How much charge puts NC¹²⁺'s 1sσ level at −50?

An electron in ℝ³ has H = −½Δ − λ(7/r_A + 6/r_B) in atomic units, with A and B fixed 0.15 apart. 1sσ is the lowest level with axial angular momentum 0. We enclose the coupling λ at which its energy is −50.

Bounds are rounded outwards (lower ones down, upper ones up), and the denominator ⟨P·WP⟩ is rounded down. Gaps come from the printed bounds.

Put ξ = (r_A+r_B)/0.15, η = (r_B−r_A)/0.15 and ψ = e^(−0.75ξ)P(ξ,η). Times 2r_Ar_B, the equation becomes LP = λWP, with W = 1.95ξ + 0.15η ≥ 1.8 and
LP = −(ξ²−1)(P_ξξ − 1.5P_ξ) − 2ξ(P_ξ − 0.75P) − (1−η²)(P_ηη − 0.5625P) + 2ηP_η.
L is symmetric for the weight e^(−1.5ξ), under which ξ and η are independent, with ⟨ξ⟩ = 5/3, ⟨ξ²⟩ = 29/9, ⟨ξ³⟩ = 67/9, ⟨ξ⁴⟩ = 563/27, ⟨η²⟩ = 1/3, ⟨η⁴⟩ = 1/5, ⟨η⁶⟩ = 1/7 and ⟨η⁸⟩ = 1/9.

λ is the lowest eigenvalue of this problem, and Temple's bound needs a floor ρ under the second. The values of 1/λ are the eigenvalues of the attraction relative to −½Δ + 50. For one charge Z they are (1/10)Z times 1 (once), 1/2, 1/3, …, from hydrogen's levels at m = 0. By Weyl's inequality, the sum's second is at most A's second plus B's first. So 1/λ₂ ≤ (7/10)(1/2) + (3/5)(1), and ρ = 20/19 will do. Adding the two top ones already gives λ ≥ 10/13.

L acts as
L(1) = 0.5625 + 1.5ξ − 0.5625η²,
L(η²) = −2 + 6.5625η² + 1.5ξη² − 0.5625η⁴,
L(ξ) = −1.5 − 1.4375ξ + 3ξ² − 0.5625ξη²,
L(η) = 2.5625η + 1.5ξη − 0.5625η³,
so P = 21 + ξ + 2η + 2η² has LP = 6.3125 + 30.0625ξ + 5.125η + 3ξ² + 3ξη + 1.3125η² + 2.4375ξη² − 1.125η³ − 1.125η⁴ and WP = 40.95ξ + 3.15η + 1.95ξ² + 4.05ξη + 0.3η² + 3.9ξη² + 0.3η³.
Then ⟨P·LP⟩/⟨P·WP⟩ ≈ 1605.529/1822.751, the mean, is between 0.88082 and 0.88083, so λ ≤ 0.88083. The residual f = LP − 0.88WP is
6.3125 − 5.9735ξ + 2.353η + 1.284ξ² − 0.564ξη + 1.0485η² − 0.9945ξη² − 1.389η³ − 1.125η⁴.
Averaged over η, f² is about 42.257 − 81.757ξ + 56.477ξ² − 16.191ξ³ + 1.6487ξ⁴, and its exact coefficients give ⟨f²⟩ ≤ 1.83. The variance is at most ⟨f²/W⟩/⟨P·WP⟩, and W ≥ 1.8 puts that under 1.83/(1.8×1822.751) ≤ 0.000558. Temple's bound, mean − variance/(ρ − mean), is λ ≥ 0.88082 − 0.000558/(20/19 − 0.88083) ≥ 0.8775.

Goerisch's device recovers what W ≥ 1.8 wastes: for any polynomial w, ⟨f²/W⟩ ≤ 2⟨fw⟩ − ⟨Ww²⟩ + ⟨(f−Ww)²⟩/1.8. From 1.02 at w = 0, the best w of degrees (0,1) in ξ and η gives 1.01 (λ ≥ 0.87759), (1,2) gives 0.724 (λ ≥ 0.87850), (1,4) gives 0.714 (λ ≥ 0.87853), (2,6) gives 0.522 (λ ≥ 0.87915) and (4,8) gives 0.459 (λ ≥ 0.87935).

At w = 0, dropping any term but the 21 from 21 + ξ + 2η + 2η² leaves [0.850, 0.883] without 2η², [0.860, 0.883] without ξ and [0.8730, 0.8818] without 2η.

Lehmann's method maximizes Temple's bound over all P of given degrees in ξ and η, still with ρ = 20/19. The small w has the same degrees as P, and the large w, which the gap refers to, one more in ξ and two more in η. Each row raises whichever degree turns out to help more.
degrees | λ ≥ (small w) | λ ≥ (large w) | λ ≤ | gap/λ | time
(0,0) | 0.833 | 0.851 | 0.885 | 3.9% | 1 ms
(1,0) | 0.848 | 0.862 | 0.884 | 2.5% | 2 ms
(1,1) | 0.852 | 0.863 | 0.883 | 2.3% | 4 ms
(1,2) | 0.8790 | 0.8796 | 0.8808 | 0.14% | 8 ms
(2,2) | 0.88034 | 0.88046 | 0.88070 | 0.027% | 10 ms
(3,2) | 0.880555 | 0.880604 | 0.880693 | 0.010% | 20 ms
(3,3) | 0.880615 | 0.880640 | 0.880691 | 0.0058% | 40 ms
(4,3) | 0.880658 | 0.880669 | 0.880690 | 0.0024% | 70 ms
(4,4) | 0.8806748 | 0.8806793 | 0.8806893 | 0.0011% | 0.1 s

By scaling, charges 7 and 6 at the distance 0.15λ have the energy (−50)/λ². By the virial theorem, distance times energy falls as they part, so NC¹²⁺ at 0.15 has 1sσ below (−50)/0.88069 ≤ −56.77.